Stretching zero-point energy of 1,2-diiodoethane

Consider the 7 bonds of 1,2-diiodoethane (SMILES ICCI), with the dihedral I–C–C–I near 70°, leaving out all other motion: 1 and 2 are C–I (2.185 Å, a = 1.43 Å⁻¹); 3 is C–C (1.510 Å, a = 1.77 Å⁻¹); 4 and 5 are C–H (1.097 Å, a = 1.94 Å⁻¹); 6 and 7 are C–H (1.100 Å, a = 1.95 Å⁻¹). With Δrᵢ a bond's extension and aᵢ its Morse parameter, let xᵢ = aᵢΔrᵢ ∈ ℝ, pᵢ = −i∂/∂xᵢ and yᵢ = 1 − exp(−xᵢ). Wilson's kinetic matrix and B3LYP/def2-SVP force constants, rounded and without couplings under 0.4%, give symmetric matrices g and f. In cm⁻¹, H = p·gp + y·fy, with

p·gp = 3.14(p₁² + p₂²) + 8.8p₃² + 68.2(p₄² + p₅²) + 68.9(p₆² + p₇²) − 3(p₁p₃ + p₂p₃) − 2.1(p₁p₄ + p₂p₅) − 1.9(p₁p₆ + p₂p₇) − 3.7(p₃p₄ + p₃p₅) − 3.2(p₃p₆ + p₃p₇) − 3.5(p₄p₆ + p₅p₇),
y·fy = 25700(y₁² + y₂²) + 37000y₃² + 36500(y₄² + y₅²) + 35300(y₆² + y₇²) + 350y₁y₂ + 4300(y₁y₃ + y₂y₃) + 270(y₁y₄ + y₂y₅) + 260(y₁y₆ + y₂y₇) − 350(y₁y₇ + y₂y₆) + 880(y₃y₄ + y₃y₅) + 1200(y₃y₆ + y₃y₇).

Bound its lowest eigenvalue E. All claims are about this model, not about experiment.

Bounds, including any figure marked "at least", are rounded outwards (lower ones down, upper ones up); within lower bounds, ε and d·η/2 are rounded up, and the bonds' energies down. The percentages below come from the printed numbers.

Uncoupled, each bond would be a Morse oscillator with energy √(gᵢᵢfᵢᵢ) − gᵢᵢ/4, in all 2·283.289 + 568.414 + 2·1560.702 + 2·1542.317 = 7341.030. Since |2gᵢⱼpᵢpⱼ| ≤ ε(gᵢᵢpᵢ² + gⱼⱼpⱼ²) for ε = |gᵢⱼ|/√(gᵢᵢgⱼⱼ), and likewise for f, paying for the cross terms leaves the shares (0.577, 0.577, 0.146, 0.826, 0.826, 0.844, 0.844) of the gᵢᵢ and (0.907, 0.907, 0.802, 0.983, 0.983, 0.972, 0.972) of the fᵢᵢ. So E ≥ 2·205.05 + 194.93 + 2·1407.6 + 2·1398 = 6216.23, and with one quantum in bond 3 the next level is at least 6604.17.

Completing a square with any vector field F(x) gives p·gp ≥ div F − F·g⁻¹F. Take F = N(y − η) for a matrix N with diagonal d, so that div F = Σdᵢ(1 − yᵢ), and put η = f⁻¹d/2. What remains is a quadratic form, and

E ≥ tr N − d·η/2 whenever f − Nᵀg⁻¹N ⪰ 0.

For N = diag(170.9, 170.9, 339.4, 1477.9, 1477.9, 1470.5, 1470.5) that matrix has the pivots 15300, 15200, 20200, 3360, 3150, 1730, 1.78, and E ≥ 6578 − 61.44. The choice N = √(gf) makes the matrix vanish. Its trace is half the sum of the harmonic frequencies 509.5, 563.5, 1133.1, 3092.9, 3093.2, 3181.1, 3181.3, which before their rounding is at least 7377.318. It has d = (274.01, 274.01, 557.43, 1577.03, 1577.03, 1558.90, 1558.90) and η = (0.00474, 0.00474, 0.00576, 0.0215, 0.0215, 0.0220, 0.0220), whose unrounded values give d·η/2 ≤ 71.115.

From above, take the product of exp(−bᵢ(1 − mᵢ)xᵢ + bᵢyᵢ), with b = (90.47, 90.47, 64.84, 23.13, 23.13, 22.63, 22.63) and means ⟨y⟩ = m = (0.00492, 0.00492, 0.00591, 0.0215, 0.0215, 0.022, 0.022). Its energy is 3634.74 (kinetic) + 3635.97 (variances) + 71.28 (m·fm). Ritz's method multiplies it by polynomials in y. Each distance below is to the best opposite bound, 7306.203 or 7306.299, relative to the anharmonic correction 71.115.

method | bound | distance | time
N diagonal | ≥ 6516.56 | 1110% | 30 ms
N on bonds that meet (31 entries) | ≥ 7289.9 | 23% | 40 ms
N full (49 entries) | ≥ 7306.203 | 0.13% | 20 ms
degree 0 (1 function) | ≤ 7342.1 | 50% | 50 ms
degree 2 (36 functions) | ≤ 7308.0 | 2.5% | 50 ms
degree 4 (330 functions) | ≤ 7306.39 | 0.26% | 80 ms
degree 6 (1716 functions) | ≤ 7306.304 | 0.14% | 200 ms
degree 8 (6435 functions) | ≤ 7306.299 | 0.13% | 500 ms

Temple's inequality cannot start, since 6604.17 is 702 below the trial energy. So 7306.203 ≤ E ≤ 7306.299 for 1,2-diiodoethane, and the uncoupled value is too high by at least 34.

Forcing some entries of N to zero, and maximizing its trace again, shows what the 5 kinds of pair with the largest |NᵢⱼNⱼᵢ| are worth; the loss is the fall in the lower bound. Couplings are relative to the geometric mean of the diagonal, and the correlation of the y's is the Ritz state's.

pairs | bonds | in g | in f | correlation | loss
(1,3) (2,3) | C–I, C–C | −0.285 | 0.070 | −0.174 | 140
(3,4) (3,5) | C–C, C–H | −0.076 | 0.012 | −0.039 | 73
(4,6) (5,7) | C–H, C–H | −0.026 | 0 | −0.013 | 80
(1,4) (2,5) | C–I, C–H | −0.072 | 0.004 | −0.029 | 84
(3,6) (3,7) | C–C, C–H | −0.065 | 0.017 | −0.037 | 52

For other masses, recalculate the full N, and the Ritz value at degree 8 with b and m adapted to the new g. A deuteron on bond 4 makes g₄₄ = 36.75 and 6892.38 ≤ E ≤ 6892.49. A deuteron on bond 6 makes g₆₆ = 37.12 and 6897.59 ≤ E ≤ 6897.70. In this model deuterium therefore prefers bond 4 (C–H), by at least 5.1 cm⁻¹.

Gaps and ratios use the printed bounds unless stated. Intermediate decimals and uncertified values are each rounded from full precision. The final lower bound is that of the full N, kept to eight decimals.